Temple's bound with a proved gap for a 12-site piece of the triangular lattice in the Hubbard model

The sites, with one orbital each, lie on a triangular grid:

   1
 2   3   4       5
   6   7   8   9
    10  11  12

The 21 nearest-neighbour bonds are 1–2–3–4, 6–7–8–9, 10–11–12, 1–3, 2–6, 3–6, 3–7, 4–7, 4–8, 5–9, 6–10, 7–10, 7–11, 8–11, 8–12 and 9–12. The Hamiltonian is H = −t Σ hᵢⱼ + U Σ nᵢ↑nᵢ↓, where hᵢⱼ = Σσ (c†ᵢσ cⱼσ + h.c.) hops along a bond. Here t = 1 and U = 3, so energies are in units of t.

With five electrons and total spin 1/2, this finite lattice model has 8,580 multiplets, with energies E₀ ≤ E₁ ≤ …. We bound E₀ from both sides, using only products of the Hamiltonian with vectors.

Bounds are rounded outwards: lower ones (including Temple's ρ) down, and upper ones (the mean energies) up. Differences and percentages come from the printed numbers.

Temple's inequality says that a state with mean energy m and variance σ² gives E₀ ≥ m − σ²/(ρ − m), provided that m < ρ ≤ E₁. It follows from ⟨(H − E₀)(H − ρ)⟩ ≥ 0. A Ritz value for E₁ is an upper bound, so it can't serve as ρ. But the repulsion is positive, so no level Eⱼ falls as U grows, and at U = 0 all are known. The one-electron levels are −4.050, −2.603, −1.473, −0.902, −0.489, 0.298, 1 (twice), 1.306, 1.683, 2 and 2.230. Listing their occupations from the lowest up, the free doublets begin:

level | occupations | energy
E₀ | 221 | −14.779
E₁ | 2201 | −14.208
E₂ | 22001 | −13.795
E₃ | 212 | −13.649
E₄–E₅ | 2111 | −13.078

The free E₁ gives ρ = −14.209, but at U = 3 the best trial state has m = −13.536750269, which is above it. So start from E₄ ≥ −13.079 and raise U in steps, with the start and the steps planned from the numerical low spectrum up to the final U. Eⱼ ≥ x means that at most j levels lie below x, so finding i of them in a window under x leaves at most j − i below the window, there and at all larger U. Residuals verify each value to 10⁻⁴ (0.1 s in all, without the planning).

U | known | eigenvalues found below that | conclusion
1.15 | E₄ ≥ −13.079 | −13.0978 | E₃ ≥ −13.098
1.6 | E₃ ≥ −13.098 | −13.1062 | E₂ ≥ −13.107
2.6 | E₂ ≥ −13.107 | −13.1335 | E₁ ≥ −13.134

So ρ = −13.134 is valid at U = 3, whereas such a chain from E₂ or E₃ is estimated to end near −13.81 or −13.68. The trial states are Lanczos vectors grown from the free ground doublet, which has Σ⟨nᵢ↑nᵢ↓⟩ = 0.0254 + 0.0529 + 0.0909 + 0.0080 + 0.0022 + 0.0436 + 0.0723 + 0.0827 + 0.0501 + 0.0219 + 0.0479 + 0.0486 = 0.5465, and so m ≈ −14.779 + 3×0.5465. The tridiagonal matrix begins with −13.14, −3.73, −1.05, 0.12, −2.42 on its diagonal and 1.85, 3.04, 6.46, 5.67 beside it. Lehmann's bound is Temple's for the vector of the same Krylov space that makes it highest. Widths are shares of the 0.397 that m gains in all.

Lanczos steps | m ≥ E₀ | σ² | ρ − m | Temple | width | Lehmann | width
0 | −13.140082 | 3.433 | 0.006082 | −577.6 | 142181% | −577.6 | 142181%
1 | −13.491 | 0.320 | 0.357 | −14.39 | 226% | −14.32 | 209%
2 | −13.519 | 0.0993 | 0.385 | −13.78 | 66% | −13.72 | 51%
3 | −13.529 | 0.0315 | 0.395 | −13.609 | 20% | −13.585 | 14%
4 | −13.533 | 0.0148 | 0.399 | −13.571 | 9.6% | −13.555 | 5.5%
6 | −13.5356 | 0.00363 | 0.4016 | −13.5447 | 2.3% | −13.5400 | 1.1%
8 | −13.5363 | 0.00129 | 0.4023 | −13.5396 | 0.83% | −13.5377 | 0.35%
10 | −13.53663 | 0.000447 | 0.40263 | −13.5378 | 0.29% | −13.53704 | 0.10%
12 | −13.536715 | 0.000131 | 0.402715 | −13.53705 | 0.084% | −13.53684 | 0.031%
15 | −13.536741 | 0.000028 | 0.402741 | −13.536811 | 0.018% | −13.536763 | 0.0055%
20 | −13.536750269 | 0.000002712 | 0.402750269 | −13.536758 | 0.0019% | −13.536752 | 0.00044%

Taking E₀ ≈ −13.536750269, after two steps the upper bound is off by 0.018 and Temple's by 0.24. The inequality allows the admixed states to sit at ρ, 0.403 above E₀, while their typical excitation energy σ²/(m − E₀) is 0.0993/0.018 ≈ 5.5. The numerical E₁ ≈ −13.013 in place of ρ would narrow Temple's last bracket by a factor of 1.30. Temple's last bound is −13.536758, and Lehmann's best gives −13.536752 ≤ E₀ ≤ −13.536750269. This doublet is nondegenerate, with the next at least 0.402750269 higher.